Ground-state bootstrap of a circuit of five Josephson junctions on four islands

Superconducting islands 1, 2, 3 and 4 and the ground, 0, are joined by the junctions 1–3, 1–4, 2–0 (area 0.5), 2–4 (flux phase π) and 4–0. A junction of the default area, 1, has capacitance C and Josephson energy 3, in units of e²/2C. A further capacitance C joins each of 1–0, 2–0, 3–0 and 4–0. H = 4nᵀc⁻¹n + V, where c is the capacitance matrix in units of C, nⱼ = −i ∂/∂φⱼ counts Cooper pairs, with no cut-off, and
  V = −1.5 cos φ₂ − 3 cos φ₄ − 3 cos(φ₁ − φ₄) − 3 cos(φ₁ − φ₃) + 3 cos(φ₂ − φ₄).
Bound the ground energy E₀ on both sides.

Bounds, including derived ones, are rounded outwards (lower ones down, upper ones up). Gaps and growth factors come from the printed numbers.

Here c = [3, 0, −1, −1; 0, 2.5, 0, −1; −1, 0, 2, 0; −1, −1, 0, 4], so the charging energy is 1.8n₁² + 0.4n₁n₂ + 1.8n₁n₃ + n₁n₄ + 1.8n₂² + 0.2n₂n₃ + n₂n₄ + 2.45n₃² + 0.5n₃n₄ + 1.25n₄². The ground state is invariant under (φ₁, φ₂, φ₃, φ₄) → (−φ₁, −φ₂, −φ₃, −φ₄). For an angle θ, write i[H, θ] = 2κm with [θ, m] = i, and V′ = i[m, V]. The stationarity of m sin tθ is the recursion 2κt⟨m cos tθ m⟩ = ⟨V′ sin tθ⟩ − ½κt³⟨cos tθ⟩. For instance, at t = 1:
  θ = φ₁ − φ₄: κ = 2.05, m = (26n₁ − 6n₂ + 13n₃ − 15n₄)/41, V′ = (−9 sin φ₂ − 45 sin φ₄ + 123 sin(φ₁ − φ₄) + 39 sin(φ₁ − φ₃) − 27 sin(φ₂ − φ₄))/41
    ⟨m cos θ m⟩ = (2460 + 900⟨cos φ₁⟩ − 1681⟨cos(φ₁ − φ₄)⟩ − 540⟨cos(φ₁ − φ₂)⟩ + 780⟨cos(φ₃ − φ₄)⟩ + 180⟨cos(φ₁ + φ₂ − φ₄)⟩ − 900⟨cos(φ₁ − 2φ₄)⟩ − 180⟨cos(φ₁ − φ₂ − φ₄)⟩ − 2460⟨cos(2φ₁ − 2φ₄)⟩ − 780⟨cos(2φ₁ − φ₃ − φ₄)⟩ + 540⟨cos(φ₁ + φ₂ − 2φ₄)⟩)/6724
  θ = φ₁ − φ₃: κ = 2.45, m = (18n₁ + 2n₂ − 31n₃ + 5n₄)/49, V′ = (3 sin φ₂ + 15 sin φ₄ + 39 sin(φ₁ − φ₄) + 147 sin(φ₁ − φ₃) + 9 sin(φ₂ − φ₄))/49
    ⟨m cos θ m⟩ = (2940 − 2401⟨cos(φ₁ − φ₃)⟩ + 780⟨cos(φ₃ − φ₄)⟩ − 60⟨cos(φ₁ + φ₂ − φ₃)⟩ − 300⟨cos(φ₁ − φ₃ + φ₄)⟩ + 300⟨cos(φ₁ − φ₃ − φ₄)⟩ + 60⟨cos(φ₁ − φ₂ − φ₃)⟩ − 780⟨cos(2φ₁ − φ₃ − φ₄)⟩ − 2940⟨cos(2φ₁ − 2φ₃)⟩ − 180⟨cos(φ₁ + φ₂ − φ₃ − φ₄)⟩ + 180⟨cos(φ₁ − φ₂ − φ₃ + φ₄)⟩)/9604

For a real periodic F, H is the local energy ε = (H exp F)/exp F plus a positive form in the operators ∂ⱼ − ∂ⱼF. Take
  F = 0.2 cos φ₂ + 0.8 cos φ₄ + 0.6 cos(φ₁ − φ₄) + 0.6 cos(φ₁ − φ₃) − 0.6 cos(φ₂ − φ₄)
  ∂₁F = −0.6 sin(φ₁ − φ₄) − 0.6 sin(φ₁ − φ₃)
  ∂₂F = −0.2 sin φ₂ + 0.6 sin(φ₂ − φ₄)
  ∂₃F = 0.6 sin(φ₁ − φ₃)
  ∂₄F = −0.8 sin φ₄ + 0.6 sin(φ₁ − φ₄) − 0.6 sin(φ₂ − φ₄)
  ε = −1.615 − 0.36 cos φ₁ − 0.78 cos φ₂ − 1.844 cos φ₄ − 1.77 cos(φ₁ − φ₄) − 1.53 cos(φ₁ − φ₃) + 0.162 cos(φ₁ − φ₂) + 0.036 cos 2φ₂ + 0.08 cos(φ₂ + φ₄) + 1.69 cos(φ₂ − φ₄) − 0.234 cos(φ₃ − φ₄) + 0.4 cos 2φ₄ − 0.036 cos(φ₁ + φ₂ − φ₄) + 0.012 cos(φ₁ + φ₂ − φ₃) + 0.36 cos(φ₁ − 2φ₄) + 0.12 cos(φ₁ − φ₃ + φ₄) − 0.12 cos(φ₁ − φ₃ − φ₄) + 0.036 cos(φ₁ − φ₂ − φ₄) − 0.012 cos(φ₁ − φ₂ − φ₃) − 0.156 cos(2φ₂ − φ₄) − 0.36 cos(φ₂ − 2φ₄) + 0.369 cos(2φ₁ − 2φ₄) + 0.234 cos(2φ₁ − φ₃ − φ₄) + 0.441 cos(2φ₁ − 2φ₃) − 0.162 cos(φ₁ + φ₂ − 2φ₄) + 0.054 cos(φ₁ + φ₂ − φ₃ − φ₄) − 0.054 cos(φ₁ − φ₂ − φ₃ + φ₄) + 0.369 cos(2φ₂ − 2φ₄)
A sum of squares proves ε ≥ −6.5, so E₀ ≥ −6.5.

At level L, an operator O combines products of up to L of V's exponentials, and of up to L − 1 with one nⱼ. Every state has ⟨O†O⟩ ≥ 0, and the ground state is stationary and has ⟨O†[H, O]⟩ ≥ 0 too. The least and greatest ⟨H⟩ that they allow bound E₀, by exactly checked semidefinite duals. The gap is from the lower bound to the best trial energy, relative to the energy gained from V, −E₀ ≈ 5.20.

L | operators | lower, from ⟨O†O⟩ alone | lower | upper | gap | seconds
1 | 15 | −5.98 | −5.75 | none | 0.11 | 0.2
2 | 99 | −5.281 | −5.219 | −3.50 | 0.0037 | 110

Trial states give E₀ ≤ −3.81 (a product state) and E₀ ≤ −5.200 (all |nⱼ| ≤ 6). With constraints left out at level 2:

restriction | lower | distance from the best trial energy grows by
only multiples of one term's angle | −5.227 | ×1.4
⟨O†[H, O]⟩ ≥ 0 only at level 1, stationarity kept | −5.276 | ×4.0
no new operator uses φ₁ − φ₄ | −5.36 | ×8.4

The constraints bound other means too. The last two columns are uncertified.

mean of | certified at level 2, with ⟨H⟩ ≤ the trial energy | an optimum of ⟨O†O⟩ ≥ 0 at level 1 | product state
cos(φ₁ − φ₃) | [0.643, 0.693] | 0.69 | 0.46
cos(φ₁ − φ₄) | [0.691, 0.726] | 0.72 | 0.65

With a flux phase of 0 on junction 2–4 instead, level 2 and a trial state put E₀ in [−7.043, −7.024], lower by at least 1.80.